Casimir bounds for a Heisenberg magnet on a graph of seven sites and eleven bonds

Site i has spin sᵢ and spin vector Sᵢ (ħ = 1). Enclose the lowest eigenvalue E₀ of
  (a) H = S₁·S₂ + 2S₂·S₃ + 2S₂·S₄ + 2S₂·S₅ + S₃·S₄ + S₃·S₅ + 2S₃·S₆ + S₄·S₅ + 2S₄·S₆ + 2S₅·S₆ + S₆·S₇, with all spins 1
  (b) H = S₁·S₂ + 2S₂·S₃ + 2S₂·S₄ + 2S₂·S₅ + 2S₃·S₄ + 2S₃·S₅ + 2S₃·S₆ + 2S₄·S₅ + 2S₄·S₆ + 2S₅·S₆ + S₆·S₇, with spin 5/2 on sites 1, 2, 6 and 7; 1/2 on sites 3, 4 and 5

Bounds are rounded outwards (lower ones down, upper ones up). Percentages come from the rounded numbers as printed.

(a) Giving each term its own lowest eigenvalue, E₀ ≥ −34. Larger blocks can do better, and the addition of angular momenta solves some of them.

If the spins of two groups of sites add up to p ≥ q, the scalar product of their spin vectors is at least −q(p + 1). Allowing stars (a site with some of its neighbours), write H as the sum of the left sides in
  (1/2)S₂·(S₃ + S₄ + S₅) ≥ −(1/2)·1·4 = −2
  S₂·(S₁ + S₃ + S₄ + S₅) ≥ −1·5 = −5
  (1/2)S₃·(S₂ + S₄ + S₅ + S₆) ≥ −(1/2)·1·5 = −5/2
  (1/2)S₄·(S₂ + S₃ + S₅ + S₆) ≥ −5/2
  (1/2)S₅·(S₂ + S₃ + S₄ + S₆) ≥ −5/2
  (1/2)S₆·(S₃ + S₄ + S₅) ≥ −2
  S₆·(S₃ + S₄ + S₅ + S₇) ≥ −5
The shared terms add up: 1/2 + 1 + 1/2 = 2 for S₂·S₃, S₂·S₄, S₂·S₅; 1/2 + 1/2 = 1 for S₃·S₄, S₃·S₅, S₄·S₅; 1/2 + 1/2 + 1 = 2 for S₃·S₆, S₄·S₆, S₅·S₆. So E₀ ≥ −43/2 = −21.5.

Over all pairs of a group with total spin S, Σ Sᵢ·Sⱼ = [S(S+1) − Σ sᵢ(sᵢ+1)]/2. Allowing fully connected groups, write H as the sum of the left sides in
  S₂·(S₃ + S₄ + S₅) ≥ −1·4 = −4
  S₂·(S₁ + S₃ + S₄ + S₅) ≥ −5
  S₆·(S₃ + S₄ + S₅ + S₇) ≥ −5
  S₃·S₄ + S₃·S₅ + S₃·S₆ + S₄·S₅ + S₄·S₆ + S₅·S₆ ≥ (0 − 4·2)/2 = −4
Here 1 + 1 = 2 for S₂·S₃, S₂·S₄, S₂·S₅, S₃·S₆, S₄·S₆, S₅·S₆. So E₀ ≥ −18. Allowing bipartite blocks (two groups with every bond between them) gains nothing.

For an upper bound, take the state with
  S₃ + S₄ + S₅ (spin 3) and S₂ + S₆ (spin 2) coupled to spin 1 up, with scalar product −8 and ⟨S₂ᶻ⟩ = ⟨S₆ᶻ⟩ = −1/2, ⟨S₃ᶻ⟩ = ⟨S₄ᶻ⟩ = ⟨S₅ᶻ⟩ = 2/3
  S₁ᶻ = S₇ᶻ = 1
In a group of sites at its largest spin p, Sᵢ acts as sᵢ/p times the group's spin, and an inner bond gives sᵢsⱼ. The moments follow from a rule: if spins p and q are coupled to total spin S with Sᶻ = S, the first has the mean z component [S(S+1) + p(p+1) − q(q+1)]/(2S + 2). A bond between separate factors of the state gives ⟨Sᵢᶻ⟩⟨Sⱼᶻ⟩. This gives ⟨H⟩ = −1/2 + 2·(−4/3) + 2·(−4/3) + 2·(−4/3) + 1 + 1 + 2·(−4/3) + 1 + 2·(−4/3) + 2·(−4/3) − 1/2 = −14.

Hence −18 ≤ E₀ ≤ −14, a gap of 29% of the trial energy's depth below the spectrum's mean (at 0). Numerically (uncertified) E₀ ≈ −14.5578, so the lower bound has 86% of the slack.

(b) Term by term, E₀ ≥ −43.

Allowing stars, write H as the sum of the left sides in
  S₂·(S₁ + S₃ + S₄ + S₅) ≥ −(5/2)·5 = −25/2
  S₃·(S₂ + S₄ + S₅ + S₆) ≥ −(1/2)·7 = −7/2
  S₄·(S₂ + S₃ + S₅ + S₆) ≥ −7/2
  S₅·(S₂ + S₃ + S₄ + S₆) ≥ −7/2
  S₆·(S₃ + S₄ + S₅ + S₇) ≥ −25/2
Here 1 + 1 = 2 for S₂·S₃, S₂·S₄, S₂·S₅, S₃·S₄, S₃·S₅, S₃·S₆, S₄·S₅, S₄·S₆, S₅·S₆. So E₀ ≥ −71/2 = −35.5.

Allowing fully connected groups, write H as the sum of the left sides in
  S₂·(S₁ + S₃ + S₄ + S₅) ≥ −25/2
  S₆·(S₃ + S₄ + S₅ + S₇) ≥ −25/2
  S₂·S₃ + S₂·S₄ + S₂·S₅ + S₃·S₄ + S₃·S₅ + S₄·S₅ ≥ (2 − 35/4 − 3·(3/4))/2 = −9/2
  S₃·S₄ + S₃·S₅ + S₃·S₆ + S₄·S₅ + S₄·S₆ + S₅·S₆ ≥ (2 − 3·(3/4) − 35/4)/2 = −9/2
Here 1 + 1 = 2 for S₂·S₃, S₂·S₄, S₂·S₅, S₃·S₆, S₄·S₆, S₅·S₆, S₃·S₄, S₃·S₅, S₄·S₅. So E₀ ≥ −34. Allowing bipartite blocks gains nothing.

For an upper bound, take the state with
  S₂ + S₆ (spin 5) and S₃ + S₄ + S₅ (spin 3/2) coupled to spin 7/2 down, with scalar product −9 and ⟨S₂ᶻ⟩ = ⟨S₆ᶻ⟩ = −7/3, ⟨S₃ᶻ⟩ = ⟨S₄ᶻ⟩ = ⟨S₅ᶻ⟩ = 7/18
  S₁ᶻ = S₇ᶻ = 5/2
This gives ⟨H⟩ = (5/2)·(−7/3) + 2·(−3/2) + 2·(−3/2) + 2·(−3/2) + 2·(1/4) + 2·(1/4) + 2·(−3/2) + 2·(1/4) + 2·(−3/2) + 2·(−3/2) + (−7/3)·(5/2) = −169/6 ≤ −28.1666.

Hence −34 ≤ E₀ ≤ −28.1666, a gap of 21% of the trial energy's depth below the spectrum's mean (at 0). Numerically E₀ ≈ −31.5464, so the upper bound has 58% of the slack.